A donor with three different masses

The masses along x, y and z are 1, 5/3 and 10. In effective atomic units H = ½p_x² + 0.3p_y² + 0.05p_z² − 1/r. Enclose E, the lowest level with odd parity under x → −x, even parity under y → −y and odd parity under z → −z, in the 3D continuum.

Bounds are rounded outwards (lower ones down, upper ones up). Gaps and percentages come from the printed numbers.

Lowering every inverse mass to 0.1 leaves a Coulomb level with n = 3, so E ≥ −1/(2·0.1·3²) ≥ −0.5556. The kinetic energy contains 0.05(p_x² + p_y² + p_z²), 0.25(p_x² + p_y²) and 0.2p_x². Each can take part of the charge, as a Coulomb problem in 3, 2 and 1 dimensions with n ≥ 3, 3/2 and 1. Shares in the ratio 0.9 : 1.125 : 0.4 give E ≥ −1/4.85 ≥ −0.2062. From above, the trial function r² e^(−λr) with nℓ, abs(m) = 3d, 1 has ⟨H⟩ = (39/140)λ² − (1/3)λ, and λ = 0.6 gives E ≤ −0.0997.

To prove E ≥ ε, show that H − ε has no negative eigenvalue. For a share t of the kinetic energy, write H − ε = [t(p² + λ²)/2 − 1/r] + W. The bracket is diagonal in the Sturmians, which are Coulomb functions with the common exponent λ and ⟨1/r⟩ = 1. Its entries are tλn − 1, with n = radial nodes + ℓ + 1, so only the first few are negative. W is a sum of squares ‖Xψ‖². Projecting each Xψ on a few Sturmians can only lower it, and leaves a finite matrix (Bazley–Fox).

Take t = 0.1, λ = 1.85 and ε = −0.1712, so that W = 0.45p_x² + 0.25p_y² + 0.000075. Drop the last term, which is positive. Let c₁ to c₈ be ψ's coefficients on (nℓ, abs(m)) = (3d, 1), (4d, 1), (5d, 1), (5g, 3), (5g, 1), (6d, 1), (6g, 3), (6g, 1). The bracket is nonnegative on all others, and on these it gives
  −0.445c₁² − 0.26c₂² − 0.075c₃² − 0.075c₄² − 0.075c₅² + 0.11c₆² + 0.11c₇² + 0.11c₈².
Projected on n ≤ 5, the term in p_x² adds
  1.055(c₁ + (17√6/114)c₂ − 0.1149c₃ − (25√2/76)c₄ + 0.5275c₅ − (2√14/133)c₆ − (5√5/76)c₇ + 0.1668c₈)²
  + 1.117(c₂ + (9√14/119)c₃ + (√3/102)c₄ − (√21/238)c₅ − (4√21/119)c₆ − (5√30/68)c₇ + 0.4567c₈)²
  + 0.7555(c₃ + (√42/108)c₄ − (√6/36)c₅ + (√6/4)c₆ + (√105/54)c₇ − (√15/18)c₈)²
  + 0.4625(c₄ + (√10/10)c₇)²
  + 0.4625(c₅ + (√10/10)c₈)²
  + 0.4163(c₆)²
  + 0.4163(c₇)²
  + 0.4163(c₈)².
The term in p_y² adds
  0.1927(c₁ + (2√6/15)c₂ − (√21/21)c₃ + √2 c₄ + (√14/7)c₅ − (√14/35)c₆ + (√5/5)c₇ + (√35/35)c₈)²
  + 0.1850(c₂ − (√21/14)c₆ + (√30/4)c₇ + (√210/28)c₈)².
The sum has the diagonal 0.803, 1.20, 0.793, 1.00, 0.740, 0.861, 1.19, 0.925. Eliminating c₈ down to c₁ gives the pivots 0.925, 1.17, 0.806, 0.668, 0.890, 0.553, 0.460, 0.032. With no negative pivots, E ≥ −0.1712.

Now every square is projected on n ≤ N + 1 and ℓ ≤ max ℓ + 1. The upper bound is Rayleigh–Ritz's on n ≤ N, with its own λ, and both are checked in interval arithmetic.
N | max ℓ | functions | λ | t | lower | upper | gap/binding | seconds, given λ
3 | 2 | 1 | 1.9 | 0.098 | −0.178 | −0.099 | 0.61 | 0.07
4 | 3 | 2 | 1.5 | 0.099 | −0.166 | −0.099 | 0.52 | 0.07
5 | 4 | 5 | 1.7 | 0.099 | −0.148 | −0.1194 | 0.22 | 0.07
7 | 6 | 14 | 1.5 | 0.099 | −0.1328 | −0.1258 | 0.054 | 0.08
9 | 8 | 30 | 1.5 | 0.099 | −0.12932 | −0.12781 | 0.012 | 0.09
12 | 11 | 70 | 1.5 | 0.099 | −0.12864 | −0.12833 | 0.0024 | 0.1
16 | 12 | 154 | 1.5 | 0.099 | −0.128538 | −0.128479 | 4.6e-4 | 0.2
22 | 14 | 336 | 1.5 | 0.099 | −0.1285181 | −0.1285063 | 9.2e-5 | 0.4
30 | 17 | 672 | 1.5 | 0.099 | −0.1285143 | −0.1285119 | 1.9e-5 | 2
The binding energy obeys 0.1285119 ≤ −E ≤ 0.1285143, and relative gaps use its lower end. The earlier lower bounds fall short of the best upper one by 332% (heaviest mass), 60% (split charge) and 33% (the worked projection).

At N = 16 and ε = −0.128538, W = 0.4505p_x² + 0.2505p_y² + 0.0005p_z² + 0.017163. Without the term in p_x², the bound is −0.40; without p_y², the bound is −0.161; without p_z², the bound is −0.12885.

Keeping only the lowest angular momenta, at N = 16 and the same λ, with t searched afresh:
max ℓ | its weight in ψ at N = 30 (uncertified) | lower | upper
2 | 0.7076 | −0.27 | −0.099
4 | 0.2275 | −0.146 | −0.1196
6 | 0.0518 | −0.1314 | −0.1260
8 | 0.0106 | −0.12906 | −0.12789
10 | 0.0021 | −0.12863 | −0.12836

The best Ritz function's moments (uncertified), with the first trial's in brackets, are ⟨1/r⟩ ≈ 0.257 (0.200), ⟨x²⟩ ≈ 17.2 (16.7), ⟨y²⟩ ≈ 4.10 (5.56), ⟨z²⟩ ≈ 3.97 (16.7), ⟨p_x²⟩ ≈ 0.153 (0.154), ⟨p_y²⟩ ≈ 0.0704 (0.0514) and ⟨p_z²⟩ ≈ 0.616 (0.154).

Other levels, bounded the same way:
sector | level | lower | upper | level − E ≥ | ≤
even in x, even in y, even in z | 1 | −1.12129 | −1.12107 | −0.99278 | −0.99255
even in x, even in y, odd in z | 1 | −0.45667 | −0.45663 | −0.32816 | −0.32811
even in x, odd in y, even in z | 1 | −0.24325 | −0.24323 | −0.11474 | −0.11471

Varying the mass along z:
mass along z | binding at least | at most
3 | 0.09097 | 0.09098
7 | 0.11741 | 0.11743
10 | 0.12851 | 0.12852
14 | 0.13871 | 0.13878